Bounds on the charge gap of a C₁₂H₁₂ hydrocarbon with one heptagon in the Pariser–Parr–Pople model

The molecule is C₁₂H₁₂, with the SMILES C=CC1=C(C=C)C=CC(=C)C=C1. Its 12 carbons, numbered in that order, have one π orbital each, and the 12 bonds are 1–2–3–4–5–6, 7–8–9–10, 11–12, 3–12, 4–7 and 9–11. The Hamiltonian is H = −t Σ hᵢⱼ + U Σ nᵢ↑nᵢ↓ + Σ Vᵢⱼ(nᵢ − 1)(nⱼ − 1), where hᵢⱼ = Σσ (c†ᵢσ cⱼσ + h.c.) hops along a bond. Here t = 2.4 eV and U = 11.26 eV. The geometry is idealized as flat, with bonds of 1.4 Å, regular rings, radial bonds from the rings and 120° angles in the chains; 1–2–3–4 and 3–4–5–6 are trans. The last sum has each pair of atoms once. At r Å apart, Vᵢⱼ is Ohno's form U/√(1 + (Ur/14.4)²) rounded to 0.01 eV, which at the shortest distances gives 7.59 eV at 1.40 Å, 5.35 eV at 2.37 Å and 5.25 eV at 2.425 Å.

E(N) is the lowest energy of this finite lattice model with N π electrons and any spin. We bound Δ = E(13) + E(11) − 2E(12), the model's ionization energy less its electron affinity.

Bounds are rounded outwards (lower ones down, upper ones up). Differences and percentages come from the printed numbers.

The Hückel levels are −5.429, −4.217, −3.555, −2.400, −1.870, −0.440, 0.747, 1.607, 2.400, 3.176, 4.773 and 5.208 eV, so 12 free electrons close a shell below a gap of 1.187 eV. Atom by atom, the frontier orbitals are (0.29, 0.05, −0.28, −0.28, 0.05, 0.29, 0.17, 0.31, −0.12, −0.64, 0.31, 0.17) at −0.440 eV and (0.41, −0.13, −0.37, 0.37, 0.13, −0.41, 0.13, −0.41, 0, 0, 0.41, −0.13) at 0.747 eV. The interaction alone is least for occupations such as 111111111110, 111111111111 and 211111111111, with 11, 12 and 13 electrons.

energy | N = 11 | N = 12 | N = 13 | second difference
free electrons | −35.382 | −35.822 | −35.075 | 1.187
least interaction energy | 0 | 0 | 11.26 | 11.26
best determinant found (upper bounds) | −26.357 | −23.280 | −14.695 | 5.508
Lanczos vector (upper bounds) | −27.940 | −25.272 | −16.316 | 6.288

The Lanczos vectors have spins 1/2, 0 and 1/2. To prove Δ > 0, lower bounds on E(11) and E(13) must add up to more than 2×(−25.272) = −50.544 eV. For each N we minimize ⟨H⟩ over moments for which ⟨A†B⟩ is a positive semidefinite matrix and ⟨A†(Σnᵢ − N)⟩ = 0, averaging over the symmetry (1↔6, 2↔5, 3↔4, 7↔12, 8↔11), and verify the dual solution in interval arithmetic. For N = 11 and 13 every multiplet has a member with total Sᶻ = ½, so that is fixed too. Rung 0 draws A and B from 1, cᵢσ, nᵢ, nᵢ↑nᵢ↓, cᵢ↑cᵢ↓ and the spins Sᵢ, and each later rung adds a family, all together with adjoints, spin-rotated images and i ↔ j.

rung | added | most moments | seconds | E(11) ≥ | E(12) ≥ | E(13) ≥ | Δ ≥ | Δ ≤
0 | – | 474 | 1.9 | −37.261 | −35.653 | −25.649 | −12.366 | 27.050
1 | nᵢ↓cᵢ↑ on the 12 atoms | 680 | 2.1 | −32.866 | −30.028 | −21.378 | −3.700 | 15.800
2 | c†ᵢσ cⱼσ′ and cᵢσ cⱼσ′ on the 12 bonds | 1826 | 21 | −29.798 | −27.162 | −18.401 | 2.345 | 10.068
3 | Sᶻᵢcⱼ↑ + S⁻ᵢcⱼ↓ on the 12 bonds | 2520 | 39 | −29.379 | −26.588 | −17.900 | 3.265 | 8.920
4 | nᵢcⱼ↑ on the 12 bonds | 3651 | 91 | −28.960 | −26.267 | −17.502 | 4.082 | 8.278

Rung 2 is the first to prove Δ > 0. By the last, 12 electrons are favoured over both 11 and 13 for every chemical potential between −25.272 + 28.960 = 3.688 and −17.502 + 25.272 = 7.770 eV. From rung 2 on, the interaction provably widens the free gap of 1.187 eV. The last brackets on the three energies are 1.020, 0.995 and 1.186 eV wide, which makes that on Δ 4.196 eV wide, or 67% of the trial states' |Δ|.

Rung 3 gives these bounds when it is told less about the sector.

rung 3 with | E(11) ≥ | E(12) ≥ | E(13) ≥ | Δ ≥ | Δ ≤
no condition on Sᶻ | −29.521 | −26.588 | −18.038 | 2.985 | 8.920
only ⟨Σnᵢ⟩ = N | −29.522 | −26.588 | −18.039 | 2.983 | 8.920

These are some of the last rung's uncertified moments, with the symmetry-averaged trial states' in brackets.

moment | N = 11 | N = 12 | N = 13
⟨n₁⟩ | 0.838 (0.840) | 0.998 (0.994) | 1.166 (1.181)
⟨n₂⟩ | 1.004 (1.036) | 1.003 (1.003) | 1.013 (0.991)
⟨n₃⟩ | 0.912 (0.887) | 0.995 (0.990) | 1.081 (1.119)
⟨n₇⟩ | 0.942 (0.943) | 1.002 (1.012) | 1.038 (0.988)
⟨n₈⟩ | 0.894 (0.876) | 0.984 (0.961) | 1.099 (1.127)
⟨n₉⟩ | 0.981 (0.988) | 1.009 (1.023) | 1.000 (0.954)
⟨n₁₀⟩ | 0.839 (0.849) | 1.026 (1.056) | 1.204 (1.236)
Σ⟨nᵢ↑nᵢ↓⟩ | 1.727 (1.853) | 2.077 (2.156) | 2.714 (2.874)

For the plain Hubbard model on the same graph, in units of t, rung 3 gives:

model | E(11) | E(12) | E(13) | Δ ≥ | trial Δ | Δ ≤
Hubbard, U = 1t | [−12.575, −12.494] | [−12.251, −12.158] | [−11.442, −11.340] | 0.299 | 0.482 | 0.668
Hubbard, U = 2t | [−10.908, −10.681] | [−10.148, −9.898] | [−8.789, −8.513] | 0.099 | 0.602 | 1.102
Hubbard, U = 4t | [−8.654, −8.143] | [−7.219, −6.769] | [−4.583, −3.988] | 0.301 | 1.407 | 2.307